A particle in a convex hexagon

The vertices are A(0, 0), B(1, 0), C(5, 1), D(6, 2), E(5, 3) and F(0, 3). Bound the lowest eigenvalue λ of the continuum −∇² with hard walls.

Bounds are rounded outwards (lower ones down, upper ones up), and mean energies are rounded up. Gaps and errors come from the printed bounds.

Each side has a linear function d that vanishes on it, and a point's distance from it is d/|∇d|.

side | function | length | value at (2, 3/2) | length/distance
AB | d₁ = y | 1 | 3/2 | 2/3
BC | d₂ = 4y + 1 − x | √17 | 5 | 17/5
CD | d₃ = y + 4 − x | √2 | 7/2 | 4/7
DE | d₄ = 8 − x − y | √2 | 9/2 | 4/9
EF | d₅ = 3 − y | 5 | 3/2 | 10/3
FA | d₆ = x | 3 | 2 | 3/2

The area is S = 14, the perimeter P = 15.952, and the last column adds up to Q = 9.9159. As d₂ + 4d₅ + d₆ = 13, the inradius is R ≤ 13/(√17 + 4 + 1) ≤ 1.425. With j = 2.4048255… the first zero of J₀, the classical inequalities for convex regions give:

name | inequality | bound
Hersch | λ ≥ (π/2R)² | 1.215
Makai | λ ≥ (πP/4S)² | 0.8008
Faber–Krahn | λ ≥ πj²/S | 1.297
Pólya–Szegő | λ ≤ j²Q/2S | 2.049
Pólya | λ ≤ (πP/2S)² | 3.204

Next, |∇ψ|² = (∂yψ)² + (∂xψ)². The longest chords in these directions are 3×(0, 1) (between F and A) and 6×(1, 0) (between D and (0, 2)). On a chord t×v, the squared derivative along v costs at least π²/t², so λ ≥ π²(1/9 + 1/36) ≥ 1.370.

Barta's bound is the infimum of −∇²φ/φ for a positive φ. With φ = d₁^0.3 d₂^0.7 d₃^0.3 d₅ d₆^0.9 that ratio is

0.21/d₁² + 3.57/d₂² + 0.42/d₃² + 0.09/d₆² − 1.68/(d₁d₂) − 0.18/(d₁d₃) + 0.6/(d₁d₅) − 2.1/(d₂d₃) + 5.6/(d₂d₅) + 1.26/(d₂d₆) + 0.6/(d₃d₅) + 0.54/(d₃d₆).

Exact Bernstein coefficients on 19 triangles show it to be at least 1.23. At (1.7, 1.5), where d = (1.5, 5.3, 3.8, 4.8, 1.5, 1.7), it is 1.233. This bound is below Faber–Krahn's.

Crouzeix–Raviart elements prove λ₂ ≥ 2.91, so Temple's bound is mean − variance/(2.91 − mean). The trial states are d₁d₂d₃d₄d₅d₆ times a polynomial. The mean energy and variance below belong to the polynomial that is best for Temple, and Rayleigh's upper bound has its own.

degree | terms | mean | variance | Temple | Rayleigh | gap/Rayleigh | time
0 | 1 | 2.274 | 2.80 | no bound | 2.274 | – | 8 ms
1 | 3 | 1.965 | 1.309 | 0.579 | 1.932 | 70% | 9 ms
2 | 6 | 1.928 | 1.185 | 0.721 | 1.867 | 61% | 10 ms
4 | 15 | 1.890 | 0.752 | 1.152 | 1.830 | 37% | 20 ms
6 | 28 | 1.905 | 0.4523 | 1.454 | 1.823 | 20% | 30 ms
8 | 45 | 1.902 | 0.354 | 1.550 | 1.8204 | 15% | 50 ms

Lehmann–Goerisch with 656 quintic finite-element functions gives 1.818772 ≤ λ ≤ 1.818775. Measured from the latter, Temple's error at degree 8 is about 170 times Rayleigh's. At B, with 166.0°, ψ grows as r^1.08, but these polynomials as r².